Diamagnetism and the Landau bound combined

A particle in the plane has H = Π² + V, where Π = p − A and ħ = 2m = 1. The field curl A is B = 8, and V = 3r. Enclose its lowest energy E₀ over all angular momenta.

Bounds are rounded outwards (lower ones down, upper ones up). Gaps and percentages come from the rounded numbers as printed.

As [Π₁, Π₂] = iB, Π² − B is a square. By the diamagnetic inequality also Π² ≥ div W − W² for any radial field W, with div W = W′ + W/r. Mixing them in shares θ and 1 − θ gives H ≥ U = V + θB + (1 − θ)(div W − W²).

θ = 1 has U = 3r + 8, and so E₀ ≥ 8.

θ = 0 with W = 1 has
  U = 3r + (1/r − 1) = 3r − 1 + 1/r
  r(U − 17/7) = 3r² − 24r/7 + 1 = 3(r − 4/7)² + 1/49 ≥ 0
so E₀ ≥ 17/7 > 2.42.

θ = 9/10 with W = 2 has
  U = 3r + (9/10)·8 + (1/10)(2/r − 4) = 3r + 34/5 + 1/(5r)
  r(U − 25/3) = 3r² − 23r/15 + 1/5 = 3(r − 23/90)² + 11/2700 ≥ 0
so E₀ ≥ 25/3 > 8.33.

Upper bound. Take A azimuthal, of size 4r. Radial states see the potential 16r² + 3r. The state ψ = e^(−a²r²/2) has ⟨rⁿ⁺²⟩/⟨rⁿ⟩ = (n + 2)/(2a²) and ⟨r⟩ = √π/(2a), and kinetic energy a². So ⟨H⟩ = a² + 16/a² + 3√π/(2a), which has a minimum near a = 2.08, and a = 2 gives E₀ ≤ 4 + 4 + 3√π/4 = 8 + 3√π/4 < 9.33.

So 8.33 ≤ E₀ ≤ 9.33, a gap of 12% of ⟨Π²⟩ (8.03). Numerically (uncertified) E₀ ≈ 9.302. On the same scale the lower bounds 8.00, 2.42 and 8.33 miss it by 16%, 86% and 12%, and the upper by 0.35%.